Li₃He¹⁰⁺ as a zigzag: a lower bound from the local energy of a combination of Slater functions

An electron moves around these fixed nuclei, with positions (x, y, z) in bohr:
  1: charge 2 at (1.82, 0.63, 0)
  2: charge 3 at (0.92, −0.19, 0)
  3: charge 3 at (−0.28, 0.41, 0)
  4: charge 3 at (−1.18, −0.41, 0)
E is the ground-state energy. In atomic units, without the constant repulsion between the nuclei, H = −∇²/2 + V, where V is the sum over the nuclei of −(charge)/(distance from the nucleus). Write Δ for ∇².
A variational calculation with many Gaussians gives E ≈ −10.50 (computed). The task is to prove a lower bound without a basis set.

Terms that are alike share a coefficient, and are written as sums:
  Σ is over all the nuclei
  Σ_A is over nucleus 1
  Σ_C is over nucleus 3
  Σ_D is over nucleus 4
  Σ_K is over the pair (1, 2), 1.2 apart
  Σ_L is over the pair (3, 4), 1.2 apart
  Σ_M is over the pair (2, 3), 1.3 apart
Inside a sum, a is the electron's distance from the first nucleus and b from the second. So |∇a| = 1 and Δa = 2/a, and c = ∇a·∇b is the cosine of the angle between the directions to the two nuclei. Also r² = x² + y² + z².

For a positive function P, which may have cusps but no kink across a surface, the local energy of φ = P is
  W = Hφ/φ = V − ΔP/(2P).
For any state ψ, integration by parts gives ⟨ψ|H − W|ψ⟩ = ∫|∇ψ − ψ∇φ/φ|²/2 ≥ 0, so E ≥ inf W (Barta's inequality). If P is a linear combination of fixed functions, W ≥ a given bound is one linear constraint on the coefficients for each point, so the best bound comes from linear programs, and needs no integrals. Only a few constraints are active. Adding a multiple of f to P changes W at the rate ((V − W)f − Δf/2)/P. The sum of these rates, weighted by the active constraints' Lagrange multipliers, is the rate at which the best bound starts to change, so it gives the coefficient's sign. The exception is an f that outgrows P far away, as a negative coefficient would then make P negative. Limits are for ε → 0⁺. Where W diverges, the constraint is that its leading coefficient is not negative, and the rates are those of that coefficient. The rates use the printed coefficients. Multipliers and optimized values are only computed. The multipliers add up to 1, apart from those where W diverges, and negligible ones are left out. “Proved” means that P > 0 and W ≥ the bound were verified for all configurations by interval arithmetic on boxes, with 1/r as a coordinate far away, and with each pole bounded through its coefficient. Proved bounds are rounded down, and the gaps and their percentages come from the bounds and E as printed.

Far away, W tends to −k²/2 if P falls off as exp(−kr), so the bound can only approach E if k ≤ √(−2E) ≈ 4.58. Start with equal orbitals on all the nuclei, P = Σ(exp(−4a)). At a nucleus, W has a pole with coefficient 4/P minus the charge. For one nucleus of each kind:
  nucleus 1: P ≈ 1.008, coefficient 1.968
  nucleus 2: P ≈ 1.013, coefficient 0.949
  nucleus 3: P ≈ 1.013, coefficient 0.949
  nucleus 4: P ≈ 1.008, coefficient 0.968
No pole is negative, and E ≥ −14.3 is proved, which leaves a gap of 3.8 to the computed E. W is lowest at (0.29, 0.06, 0), 0.67 from nucleus 3, which is constraint (1).

Each new term comes from a scan of simple ones, with exponents and constants sized from the variational calculation. Every candidate in turn is added, with all the coefficients roughly optimized, and is set aside if that fails or makes them very large. One of the rest is picked by how close its bound comes to the computed E, with a penalty for a long formula. The other candidates shown are sampled afterwards, favouring those that gain, but leaving out any that beat it or nearly tie. Pairs of the candidates shown are tried too, though some may be skipped. A pair is kept only if it looks clearly better than those tried that include the term picked and have no tiny coefficient. These tries are reported only when they are adopted.

Round 1. About 130 candidates are tried for a term βf, including these:
  f = Σ_K(exp(−2a − 2b)/(a + b)), Δf = Σ_K((−4/(a(a + b)) − 4/(b(a + b)) + 8(1 + c)/(a + b) − 2/(a(a + b)²) − 2/(b(a + b)²) + 8(1 + c)/(a + b)² + 4(1 + c)/(a + b)³) exp(−2a − 2b)).
  f = Σ_A(a³ exp(−4a)), Δf = Σ_A((12a − 32a² + 16a³) exp(−4a)). It outgrows P far away, so β ≥ 0.
  f = Σ_M(ab exp(−2a − 2b)), Δf = Σ_M((2a/b + 2b/a − 8a − 8b + 2c + 8ab − 4ac − 4bc + 8abc) exp(−2a − 2b)). It outgrows P far away, so β ≥ 0.
  f = Σ_M((b² − a²) exp(−6b)), Δf = Σ_M((12a²/b − 36b − 36a² + 24ac + 36b²) exp(−6b)).
  f = Σ_M((b² − a²) exp(−10b)), Δf = Σ_M((20a²/b − 60b − 100a² + 40ac + 100b²) exp(−10b)).
With all the coefficients optimized again:
  f | rate at (1) | best β | bound
  Σ_K(exp(−2a − 2b)/(a + b)) | −0.10 | no gain (meaning under about 1% of what is left to gain)
  Σ_A(a³ exp(−4a)) | 0.077 | 4.2 | −14.0
  Σ_M(ab exp(−2a − 2b)) | 1.3 | 5.9 | −13.1
  Σ_M((b² − a²) exp(−6b)) | 2.1 | 0.18 | −13.9
  Σ_M((b² − a²) exp(−10b)) | 0.24 | no gain
Keep Σ_M(ab exp(−2a − 2b)), so that P = Σ(exp(−4a)) + β Σ_M(ab exp(−2a − 2b)).
With β = 6, E ≥ −13.2 is proved, which leaves a gap of 2.7.
At the optimum, the active constraints are:
  (1) (−0.75, −0.03, 0), 0.57 from nucleus 4: multiplier 0.81
  (2) (−0.1, 0.27, 0), 0.23 from nucleus 3: multiplier 0.19

Round 2. About 130 candidates are tried for a term γf, including these:
  f = Σ_A(exp(−4a)), Δf = Σ_A((16 − 8/a) exp(−4a)).
  f = x² exp(−4√(0.5 + r²))/(0.5 + r²), Δf = (2/(0.5 + r²) − 28x²/((0.5 + r²)√(0.5 + r²)) − 14x²/(0.5 + r²)² + 16r²x²/(0.5 + r²)² + 20r²x²/((0.5 + r²)²√(0.5 + r²)) + 8r²x²/(0.5 + r²)³) exp(−4√(0.5 + r²)).
  f = Σ_L((a + b)² exp(−2a − 2b)), Δf = Σ_L((4(a + b)/a − 4(a + b)²/a + 4(a + b)/b − 4(a + b)²/b + 4(1 + c) − 16(1 + c)(a + b) + 8(1 + c)(a + b)²) exp(−2a − 2b)).
  f = Σ_L(ab exp(−3a − 3b)), Δf = Σ_L((2a/b + 2b/a − 6a(2 + c) − 6b(2 + c) + 2c + 18ab(1 + c)) exp(−3a − 3b)).
  f = Σ_K(exp(−4b)/(1 + a)), Δf = Σ_K((−8/(b(1 + a)) + 16/(1 + a) − 2/(a(1 + a)²) + 8c/(1 + a)² + 2/(1 + a)³) exp(−4b)).
  f = Σ_L(exp(−2a − 2b)), Δf = Σ_L((−4/a − 4/b + 8 + 8c) exp(−2a − 2b)).
  f = Σ_A(a exp(−4a)), Δf = Σ_A((2/a − 16 + 16a) exp(−4a)).
With all the coefficients optimized again:
  f | rates at (1), (2) | weighted sum | best γ | bound
  Σ_A(exp(−4a)) | −0.00060, −0.0093 | −0.0023 | no gain
  x² exp(−4√(0.5 + r²))/(0.5 + r²) | 0.27, −0.12 | 0.20 | 1.4 | −12.89
  Σ_L((a + b)² exp(−2a − 2b)) | 0.99, −0.44 | 0.72 | 0.82 | −12.65
  Σ_L(ab exp(−3a − 3b)) | 0.31, −0.018 | 0.25 | 9.2 | −12.31
  Σ_K(exp(−4b)/(1 + a)) | −0.0083, −0.085 | −0.023 | no gain
  Σ_L(exp(−2a − 2b)) | 2.6, −0.10 | 2.1 | 0.36 | −12.46
  Σ_A(a exp(−4a)) | −0.0012, −0.015 | −0.0038 | no gain
Keep Σ_L(ab exp(−3a − 3b)), so that P = Σ(exp(−4a)) + β Σ_M(ab exp(−2a − 2b)) + γ Σ_L(ab exp(−3a − 3b)).
With γ = 10 and β = 3, E ≥ −12.32 is proved, which leaves a gap of 1.8.
At the optimum, the active constraints are:
  (1) (0.575, 0.01, 0), 0.40 from nucleus 2: multiplier 0.52
  (2) (−0.001, 0.207, 0), 0.35 from nucleus 3: multiplier 0.48

Round 3. So far k = 4. Try other values in P = Σ(exp(−ka)) + β Σ_M(ab exp(−0.5ka − 0.5kb)) + γ Σ_L(ab exp(−3a − 3b)), optimizing the coefficients for each:
  k = 3.2: −12.28
  k = 3.6: −12.19
  k = 3.9: −12.27
  k = 4: −12.31
  k = 4.3: −12.61
  k = 4.5: −12.88
Keep k = 3.6, so that P = Σ(exp(−3.6a)) + β Σ_M(ab exp(−1.8a − 1.8b)) + γ Σ_L(ab exp(−3a − 3b)).
With γ = 7 and β = 1.8, E ≥ −12.2 is proved, which leaves a gap of 1.7.
At the optimum, the active constraints are:
  (1) (0.07, 0.18, 0), 0.42 from nucleus 3: multiplier 0.92
  (2) (−0.31, 0.23, 0), 0.18 from nucleus 3: multiplier 0.08

Round 4. About 130 candidates are tried for a term δf, including these:
  f = Σ_M((a + b) exp(−1.8a − 1.8b)), Δf = Σ_M((2/a − 3.6(a + b)/a + 2/b − 3.6(a + b)/b − 7.2(1 + c) + 6.48(1 + c)(a + b)) exp(−1.8a − 1.8b)).
  f = Σ_L(exp(−1.8a − 3.6b)), Δf = Σ_L((−3.6/a − 7.2/b + 3.24(5 + 4c)) exp(−1.8a − 3.6b)).
  f = Σ_D(a exp(−6a)), Δf = Σ_D((2/a − 24 + 36a) exp(−6a)).
  f = Σ_K((a + b) exp(−1.8a − 1.8b)), Δf = Σ_K((2/a − 3.6(a + b)/a + 2/b − 3.6(a + b)/b − 7.2(1 + c) + 6.48(1 + c)(a + b)) exp(−1.8a − 1.8b)).
  f = Σ_M(exp(−3.6a)/(0.5 + b)), Δf = Σ_M((−7.2/(a(0.5 + b)) + 12.96/(0.5 + b) − 2/(b(0.5 + b)²) + 7.2c/(0.5 + b)² + 2/(0.5 + b)³) exp(−3.6a)).
  f = x exp(−3.6√(0.5 + r²))/(0.5 + r²), Δf = (−18x/((0.5 + r²)√(0.5 + r²)) − 10x/(0.5 + r²)² + 12.96r²x/(0.5 + r²)² + 18r²x/((0.5 + r²)²√(0.5 + r²)) + 8r²x/(0.5 + r²)³) exp(−3.6√(0.5 + r²)).
With all the coefficients optimized again:
  f | rates at (1), (2) | weighted sum | best δ | bound
  Σ_M((a + b) exp(−1.8a − 1.8b)) | 0.75, −0.66 | 0.64 | 0.88 | −11.78
  Σ_L(exp(−1.8a − 3.6b)) | −0.057, −0.012 | −0.053 | −0.76 | −12.15
  Σ_D(a exp(−6a)) | −0.011, −0.049 | −0.014 | −1.3 | −12.17
  Σ_K((a + b) exp(−1.8a − 1.8b)) | −0.15, −0.14 | −0.15 | −0.25 | −12.17
  Σ_M(exp(−3.6a)/(0.5 + b)) | 0.13, −0.16 | 0.11 | 1.5 | −12.08
  x exp(−3.6√(0.5 + r²))/(0.5 + r²) | 0.49, −0.14 | 0.44 | 0.19 | −12.13
Keep Σ_M((a + b) exp(−1.8a − 1.8b)), so that P = Σ(exp(−3.6a)) + β Σ_M(ab exp(−1.8a − 1.8b)) + γ Σ_L(ab exp(−3a − 3b)) + δ Σ_M((a + b) exp(−1.8a − 1.8b)).
With δ = 0.9, γ = 6 and β = 0, E ≥ −11.79 is proved, which leaves a gap of 1.3.

So far, P = Σ(exp(−3.6a)) + 6 Σ_L(ab exp(−3a − 3b)) + 0.9 Σ_M((a + b) exp(−1.8a − 1.8b))
gives E ≥ −11.79. The gap is 12% of the binding energy, −E.

The search went further. Those steps are left out, as each gained little or was not proved, but they did lead to a better bound. The best one proved is E ≥ −11.66, which leaves a gap of 1.2, and comes from
  P = Σ(exp(−3.6a)) + 9 Σ_L(ab exp(−3a − 3b)) + 2 Σ_M((a + b) exp(−1.8a − 1.8b)) + 0.6 Σ_C(exp(−3.6a)).